Casimir bounds for Cu₁₀ as a square trapezohedron

All 10 sites are Cu²⁺ (s = 1/2). H = Σ J Sᵢ·Sⱼ over 16 bonds (model values, cm⁻¹):
J = 60 on 1–2, 1–8, 2–3, 3–4, 4–5, 5–6, 6–7, 7–8
J = 40 on 1–9, 2–10, 3–9, 4–10, 5–9, 6–10, 7–9, 8–10
Bound E₀, the lowest of its 1024 energies, by splitting H into solvable pieces.

Bounds, including those in the coupled state's steps, are rounded outwards (lower ones down, upper ones up). Gaps, the slack and its shares come from the printed numbers.

If H is a sum of pieces, E₀ is at least the sum of their lowest eigenvalues. S(A) sums the spins on the sites A, so S(A)² = Σ s(s+1) + 2Σ Sᵢ·Sⱼ. Two such spins of sizes a and b, coupled to c (written a ⊗ b → c), have S(A)·S(B) = [c(c+1) − a(a+1) − b(b+1)]/2. Images are under the 16 symmetries generated by (2 8)(3 7)(4 6) and (1 2 3 4 5 6 7 8)(9 10).

Minimizing each bond, E₀ ≥ −8×60×(1/2)×(1/2 + 1) − 8×40×(1/2)×(1/2 + 1) = −600. That would need S₉·S(1,3,5,7) = −4×0.75 = −3, below its minimum −1.5.

A star is a site with some of its neighbours. A linear program shares the couplings among stars:
  10 S₉·S(1,3,5,7) ≥ −10×(1/2)×(2 + 1) = −15; likewise S₁₀·S(2,4,6,8)
  30 S₁·S(2,8,9) ≥ −30×(1/2)×(3/2 + 1) = −37.5 [8 images]
Pairs in several pieces get their full J: 2×30 = 60 on 1–2; 30 + 10 = 40 on 1–9 (and pairs equivalent by symmetry). So E₀ ≥ −2×15 − 8×37.5 = −330. Bicliques such as S(1,3)·S(2,9) gain nothing.

Any state's mean energy bounds E₀ from above. A collinear state with 2, 4, 6, 8, 9 down satisfies every bond and gives −8×15 − 8×10 = −200. In a coupled state Sᵢ acts as gᵢS(A) (projection theorem), with g = 1 at first. Joining A to B adds the energy K times the product S(A)·S(B), where K = Σ J gᵢgⱼ over the bonds between them:
  Align S(1,7,10) to 3/2: g = 1/3.
  Align S(2,4,9) to 3/2: g = 1/3.
  S(2,4,9) with S₃, 3/2 ⊗ 1/2 → 1: product (2 − 3.75 − 0.75)/2 = −1.25, K = 2×60×(1/3) + 40×(1/3) = 160/3, energy −200/3; g scales by (3.75 − 1.25)/2 = 5/4 and −1/4.
  S(2,3,4,9) with S₆, 1 ⊗ 1/2 → 3/2: product (3.75 − 2 − 0.75)/2 = 0.5, K = 0, energy 0; g scales by (2 + 0.5)/3.75 = 2/3 and 1/3.
  S(2,3,4,6,9) with S₅, 3/2 ⊗ 1/2 → 1: product (2 − 3.75 − 0.75)/2 = −1.25, K = 60×(5/18) + 60×(1/3) + 40×(5/18) = 430/9, energy −1075/18; g scales by (3.75 − 1.25)/2 = 5/4 and −1/4.
  S(2…6,9) with S₈, 1 ⊗ 1/2 → 3/2: product (3.75 − 2 − 0.75)/2 = 0.5, K = 0, energy 0; g scales by (2 + 0.5)/3.75 = 2/3 and 1/3.
  S(1,7,10) with S(2…6,8,9), 3/2 ⊗ 3/2 → 0: product (0 − 3.75 − 3.75)/2 = −3.75, K = 60×(25/108)×(1/3) + 2×60×(1/3)×(1/3) + 4×40×(25/108)×(1/3) + 60×(5/18)×(1/3) + 40×(5/18)×(1/3) + 40×(1/3)×(1/3) = 3565/81, energy < −165.046.
So E₀ ≤ −200/3 − 1075/18 − 165.046 < −291.43, with S = 0.

method | certified E₀ | relative gap to −312.71
16 bonds | ≥ −600.00 | 92%
+ 54 stars | ≥ −330.00 | 5.5%
+ 8 bicliques | ≥ −330.00 | 5.5%
+ mixtures of S(A)², S(B)², S(A)·S(B) (0.1 s) | ≥ −330.00 | 5.5%
SDP, ⟨O†O⟩ ≥ 0 for O linear in the spins (7 moments, <0.1 s) | ≥ −600.01 | 92%
SDP, O quadratic (63 moments, 0.1 s) | ≥ −314.31 | 0.51%
collinear | ≤ −200.00 | 36%
coupled | ≤ −291.43 | 6.8%
diagonalization (blocks ≤ 90, <0.1 s) | −312.72 to −312.71 | 0

Uncertified ⟨Sᵢ·Sⱼ⟩, averaged over images, in the ground state (coupled state in brackets): −0.418 (−0.383) on 1–2, −0.350 (−0.336) on 1–9. The last split's slack, −312.71 + 330 = 17.29, divides among its pieces by how far their means in that state (from unrounded correlations) exceed their minima:
piece | mean | minimum | share with images
30 S₁·S(2,8,9) | −35.59 | −37.5 | 88%
10 S₉·S(1,3,5,7) | −14.0 | −15 | 12%

Diagonalization finds S = 0 for the ground state. It puts other total spins, led by 1, above −276.55, so at least 36.16 cm⁻¹ higher.